Ground state of a quantum graph with three independent loops and seven Dirichlet ends

The wires are AB, AE, BC, BD, BE, CF, DG, FH, FI, GI, GJ, HJ, AO, CO, DO, EO, HO, IO, JO of length 1. On each, the Hamiltonian is −d²/dx². At an end marked O, ψ = 0. At the vertices A to J, ψ is continuous and its outgoing slopes add up to zero. Bound the lowest level λ₁.

Bounds are rounded outwards (lower ones down, upper ones up), and the tabulated energies are rounded up. Gaps come from the printed bounds.

The total length is 19, and every point has two routes to O that share no wire, so rearrangement onto an interval gives λ₁ ≥ π²/361 ≥ 0.0273.

The torsion function w solves −w″ = 1. Its vertex values, named after the vertices, obey Σ(own − neighbour's)/ℓ = Σℓ/2, summed over a vertex's wires, of lengths ℓ:

6A − 2B − 2E = 3
−A + 4B − C − D − E = 2
−2B + 6C − 2F = 3
−2B + 6D − 2G = 3
−2A − 2B + 6E = 3
−2C + 6F − 2H − 2I = 3
−2D + 6G − 2I − 2J = 3
−2F + 6H − 2J = 3
−2F − 2G + 6I = 3
−2G − 2H + 6J = 3

So (A, B, C, D, E, F, G, H, I, J) = (249, 321, 275, 275, 249, 327, 327, 252, 277, 252)/118.

wire | ℓ | w, with x from the first end | maximum | ∫w | ∫w²
AB | 1 | 249/118 + 131x/118 − x²/2 | 2.720 at B | 2.499 | 6.275
AE | 1 | 249/118 + x/2 − x²/2 | 2.235 at x = 1/2 | 2.194 | 4.813
BC | 1 | 321/118 + 13x/118 − x²/2 | 2.726 at x = 13/118 | 2.609 | 6.820
BD | 1 | 321/118 + 13x/118 − x²/2 | 2.726 at x = 13/118 | 2.609 | 6.820
BE | 1 | 321/118 − 13x/118 − x²/2 | 2.720 at B | 2.499 | 6.275
CF | 1 | 275/118 + 111x/118 − x²/2 | 2.773 at x = 111/118 | 2.634 | 6.956
DG | 1 | 275/118 + 111x/118 − x²/2 | 2.773 at x = 111/118 | 2.634 | 6.956
FH | 1 | 327/118 − 8x/59 − x²/2 | 2.771 at F | 2.537 | 6.470
FI | 1 | 327/118 + 9x/118 − x²/2 | 2.774 at x = 9/118 | 2.643 | 7.000
GI | 1 | 327/118 + 9x/118 − x²/2 | 2.774 at x = 9/118 | 2.643 | 7.000
GJ | 1 | 327/118 − 8x/59 − x²/2 | 2.771 at G | 2.537 | 6.470
HJ | 1 | 126/59 + x/2 − x²/2 | 2.261 at x = 1/2 | 2.219 | 4.925
AO | 1 | 249/118 − 95x/59 − x²/2 | 2.110 at A | 1.138 | 1.668
CO | 1 | 275/118 − 108x/59 − x²/2 | 2.331 at C | 1.249 | 2.013
DO | 1 | 275/118 − 108x/59 − x²/2 | 2.331 at D | 1.249 | 2.013
EO | 1 | 249/118 − 95x/59 − x²/2 | 2.110 at E | 1.138 | 1.668
HO | 1 | 126/59 − 193x/118 − x²/2 | 2.136 at H | 1.151 | 1.707
IO | 1 | 277/118 − 109x/59 − x²/2 | 2.347 at I | 1.257 | 2.041
JO | 1 | 126/59 − 193x/118 − x²/2 | 2.136 at J | 1.151 | 1.707

For a positive function, the least value of −w″/w is a lower bound (Barta), so λ₁ ≥ 1/max w ≥ 0.3604. As a trial state, w gives λ₁ ≤ ∫w/∫w² ≈ 38.59/89.60, at most 0.4307.

Grounding one more vertex (ψ = 0 there) gives a lowest level of at most λ₂. The new torsion function peaks at 2.563 for A, 2.205 for B, 2.357 for C, 2.357 for D, 2.563 for E, 2.240 for F, 2.240 for G, 2.495 for H, 2.398 for I and 2.495 for J. With B grounded it has A = 3/4, C = 11/9, D = 11/9, E = 3/4, F = 13/6, G = 13/6, H = 11/6, I = 35/18, J = 11/6 and peaks on FI and on GI, so Barta gives λ₂ ≥ 0.453.

The energy of w is 38.59/89.60 ≈ 0.4307, and its variance is 19/89.60 − 0.4307² ≈ 0.0266. Temple's bound is 0.4307 − 0.0266/(0.453 − 0.4307), which leaves nothing. Each further step solves −v″ = w and replaces w by v. The table gives its energy and variance, and Temple's bound both with λ₂ ≥ 0.453 and with λ₂ ≥ 0.778, which an exact count of levels proves.

step | upper | variance | lower, with 0.453 | with 0.778 | smaller gap/upper | time so far
1 | 0.4307 | 0.0266 | no bound | 0.3541 | 18% | <1 ms
2 | 0.42759 | 0.000134 | 0.42231 | 0.42720 | 0.091% | 3 ms
3 | 0.4275014 | 9.1×10⁻⁶ | 0.427144 | 0.427475 | 0.0062% | 5 ms
4 | 0.4274887 | 1.723×10⁻⁶ | 0.4274211 | 0.4274837 | 0.0012% | 8 ms